A stack of five layers of electrons

Fermions with the Coulomb interaction fill parallel planes, each with density 1/(πr_s²) and a neutralizing background in that plane, with no tunnelling. In Hartree units, we bound the ground-state energy per particle, ε, for d = 0.8, 1.5 and 4.

Layer | Height z | Charge | r_s | Flavours | Principal masses
1 | 0 | −1 | 2 | 6 | 2
2 | d | −1 | 1.5 | 2 | 1, 4
3 | 2d | −1 | 1.5 | 2 | 1
4 | 3d | −1 | 3 | 4 | 0.5, 2.5
5 | 4d | −1 | 2 | 6 | 5

Bounds on ε are rounded outwards (lower ones down, upper ones up). Gaps and the trial's gain come from the printed numbers.

A layer with ν flavours has kinetic energy at least t = 1/(ν m r_s²), and its Fermi sea has the exchange energy −8/(3π√ν r_s), with m the masses' geometric mean and exchange reduced by the ellipse. From above, each layer is independently a sea, a polarized sea or a crystal (a polarized determinant of Gaussians on a triangular lattice). Let x be its share of the particles.

Layer | Share x | t | Exchange | Best state | Kinetic | Potential
1 | 9/54 | 0.02083 | −0.173 | crystal | 0.1574 | −0.4584
2 | 16/54 | 0.11111 | −0.388 | polarized | 0.2222 | −0.5493
3 | 16/54 | 0.22222 | −0.400 | sea | 0.2222 | −0.4001
4 | 4/54 | 0.02485 | −0.136 | polarized | 0.0994 | −0.2719
5 | 9/54 | 0.00833 | −0.173 | crystal | 0.0866 | −0.4871
So Σxt = 0.1055 and ε ≤ −0.279.

From below (Onsager, Lieb–Narnhofer), smear each charge of layer i, and its background, over a ball of radius Rᵢ, and let zᵢⱼ be the layers' distances. By Newton's theorem that can only lower repulsion. The smeared energy is positive, once the self-energies 3x/(5R) are added. A sheet's potential is −2πn|z|, so unsmearing the backgrounds costs xᵢ⟨|zᵢⱼ + h − h′| − zᵢⱼ⟩/r_s,j² for each ordered pair of layers, h and h′ being heights in their balls. Within a layer that's 18xR/(35r_s²). For hollow shells 3/5 and 18/35 become 1/2 and 2/3.

d = 0.8 | 1 | 2 | 3 | 4 | 5
R | 1.39 | 1.17 | 1.18 | 1.37 | 1.65
R/r_s | 0.70 | 0.78 | 0.79 | 0.46 | 0.83
self-energy | 0.0719 | 0.1519 | 0.1507 | 0.0324 | 0.0606
own background | 0.0298 | 0.0792 | 0.0799 | 0.0058 | 0.0354
The overlap 2–3 (1.17 + 1.18 > 0.8) costs 0.0279, 1–2 (1.39 + 1.17 > 0.8) costs 0.0207, 3–4 (1.18 + 1.37 > 0.8) costs 0.0091, 4–5 (1.37 + 1.65 > 0.8) costs 0.0082 and 3–5 (1.18 + 1.65 > 1.6) costs 0.0030. The remaining overlaps 1–3, 1–4, 2–4 and 2–5 together cost 0.0019. So ε ≥ 0.1055 − 0.4675 − 0.2301 − 0.0708, which certifies −0.663.

d = 1.5 | 1 | 2 | 3 | 4 | 5
R | 1.72 | 1.38 | 1.42 | 1.76 | 1.96
R/r_s | 0.86 | 0.92 | 0.95 | 0.59 | 0.98
self-energy | 0.0581 | 0.1288 | 0.1252 | 0.0253 | 0.0510
own background | 0.0369 | 0.0935 | 0.0962 | 0.0074 | 0.0420
The overlap 1–2 (1.72 + 1.38 > 1.5) costs 0.0070, 2–3 (1.38 + 1.42 > 1.5) costs 0.0068, 4–5 (1.76 + 1.96 > 1.5) costs 0.0040 and 3–4 (1.42 + 1.76 > 1.5) costs 0.0035. The remaining overlaps 1–3, 2–4 and 3–5 together cost less than 0.0001. So ε ≥ 0.1055 − 0.3884 − 0.2760 − 0.0214, which certifies −0.581.

d = 4 | 1 | 2 | 3 | 4 | 5
R | 2.16 | 1.62 | 1.62 | 3.11 | 2.15
R/r_s | 1.1 | 1.1 | 1.1 | 1.0 | 1.1
self-energy | 0.0463 | 0.1097 | 0.1097 | 0.0143 | 0.0465
own background | 0.0463 | 0.1097 | 0.1097 | 0.0132 | 0.0461
The overlaps 3–4 and 4–5 together cost 0.0001. So ε ≥ 0.1055 − 0.3265 − 0.3250 − 0.0001, which certifies −0.547.

ε ≥ | d = 0.8 | d = 1.5 | d = 4
equal shells | −0.708 (R = 1.01) | −0.617 (R = 1.2) | −0.583 (R = 1.45)
unequal shells | −0.699 | −0.609 | −0.572
unequal balls | −0.663 | −0.581 | −0.547
best gap/0.385, the trial's gain over Σxt | 99.7% | 78% | 70%